Spin-polarized electrons in the n = 1 Landau level at ν = 2/7 with finite-thickness Coulomb repulsion: bounds in the thermodynamic limit

Spin-polarized electrons are restricted to the n = 1 Landau level of the infinite plane, at filling ν = 2/7. In units of the magnetic length ℓ and e²/ℓ, the potential's Fourier transform is 2πf(q)/q with f = (8 + (9/2) q + (3/4) q²)/[8(1 + (1/2) q)³], the level's form factor is F(q) exp(−q²/4) with F = 1 − (1/2) q², and a uniform background cancels the q = 0 term. Bound e, the least energy per particle of a translation-invariant state.

Bounds are rounded outwards (lower ones down, upper ones up). Gaps come from the printed numbers.

A full level has the exchange energy −X, with X = ½∫ f F² exp(−q²/2) dq ≈ 0.28194 (rounded up), and uniform Hartree–Fock has e₀ = −νX ≈ −0.0806. Fourier components b_G of the local filling add Σ b_G² U(G)/(2ν), where U is the direct minus the exchange potential. These periodic states (the crystals are triangular), averaged over translations, bound e from above. Each shows its first shells with |b_G| > 0.002, with U at the unrounded G, and r collects the other shells and the rounding.
Stripes of wave number 1.2, G ≈ 1.20, 2.40, 3.60: e₀ + (7/4)·[2·0.249²·(−0.432) + 2·0.155²·(−0.361) + 2·0.046²·(−0.289) + r] ≤ −0.211, with r ≈ −0.0027.
Electron crystal, G ≈ 1.44, 2.49, 2.88: e₀ + (7/4)·[6·0.170²·(−0.426) + 6·0.060²·(−0.357) + 6·0.036²·(−0.339) + r] ≤ −0.2287, with r ≈ −0.00046.
Two-electron bubbles, G ≈ 1.02, 1.76, 2.04: e₀ + (7/4)·[6·0.163²·(−0.399) + 6·0.029²·(−0.398) + 6·0.004²·(−0.378) + r] ≤ −0.217, with r ≈ −0.0127.
Three-electron bubbles, G ≈ 0.83, 1.44, 1.66: e₀ + (7/4)·[6·0.162²·(−0.291) + 6·0.024²·(−0.426) + 6·0.009²·(−0.407) + r] ≤ −0.187, with r ≈ −0.0135.

The pair projector on relative angular momentum m has the Fourier transform 4π L_m(q²) exp(−q²/2), with Laguerre's L_m. A positive-definite interaction costs at least its Hartree energy less its self-energy, which for that projector is ν − (−1)^m per particle. Pairs with even m don't occur, so their energies can be changed freely, and the others can be lowered. So add any pair energies w_m with w_m ≤ 0 for odd m and P(q) = f F² + 2q Σ w_m L_m(q²) ≥ 0 for q ≥ 0. Then e ≥ −X − (5/7) Σ_even w_m + (9/7) Σ_odd w_m.
With w₀, …, w₄ = −0.026, 0, −0.025, −0.006, 0, Σ w_m L_m(x) = −0.057 + 0.068 x − 0.043 x²/2! + 0.006 x³/3!, at x = q². An exact root count shows P ≥ 0, with local minima of 0.0014 at q ≈ 1.48 and 0.0037 at q ≈ 2.86. So e ≥ −0.28194 + (−5/7)·(−0.051) + (9/7)·(−0.006) ≥ −0.2533.

The table gives the best such bound, with w_m to six places, as more m are used, so its rows are separate certificates that can beat the more coarsely rounded working above. It also describes the dual optimum (uncertified): the rings where P = 0, which carry all its structure factor, and its pairs per particle in each channel, which would be 4/7 without correlations.
m ≤ | e ≥ | gap | first rings, q | pairs, m = 1, 3, … | time
0 | −0.2820 | 36% | – | – | 40 ms
2 | −0.2820 | 36% | – | – | 0.1 s
4 | −0.2529 | 16% | 1.48, 2.90 | 0.02, 0 | 0.3 s
6 | −0.2514 | 15% | 1.46, 2.68, 3.83 | 0, 0, 1.07 | 0.3 s
8 | −0.2513 | 15% | 1.46, 2.68, 3.83 | 0, 0, 1.07, 3.00 | 0.2 s
12 | −0.2511 | 15% | 1.45, 2.56, 3.29 | 0, 0, 1.25, 2.13 | 0.3 s
20 | −0.2509 | 15% | 1.44, 2.31, 2.86 | 0, 0, 1.37, 1.78 | 0.7 s
32 | −0.2509 | 15% | 1.44, 2.28, 2.80 | 0, 0, 1.37, 1.78 | 1 s
So −0.2509 ≤ e ≤ −0.2287, with the lower bound from the row m ≤ 20, whose own certificate isn't printed. Gaps are shares of e₀ − (−0.2287) = 0.1481, and include the trial state's error.

Other fillings, with m ≤ 20:
ν | e ≥ | e ≤ | best state tried
1/6 | −0.2268 | −0.2154 | electron crystal
1/4 | −0.2469 | −0.2270 | electron crystal
1/3 | −0.2545 | −0.2301 | electron crystal
2/5 | −0.2587 | −0.2350 | two-electron bubbles
1/2 | −0.2643 | −0.2414 | two-electron bubbles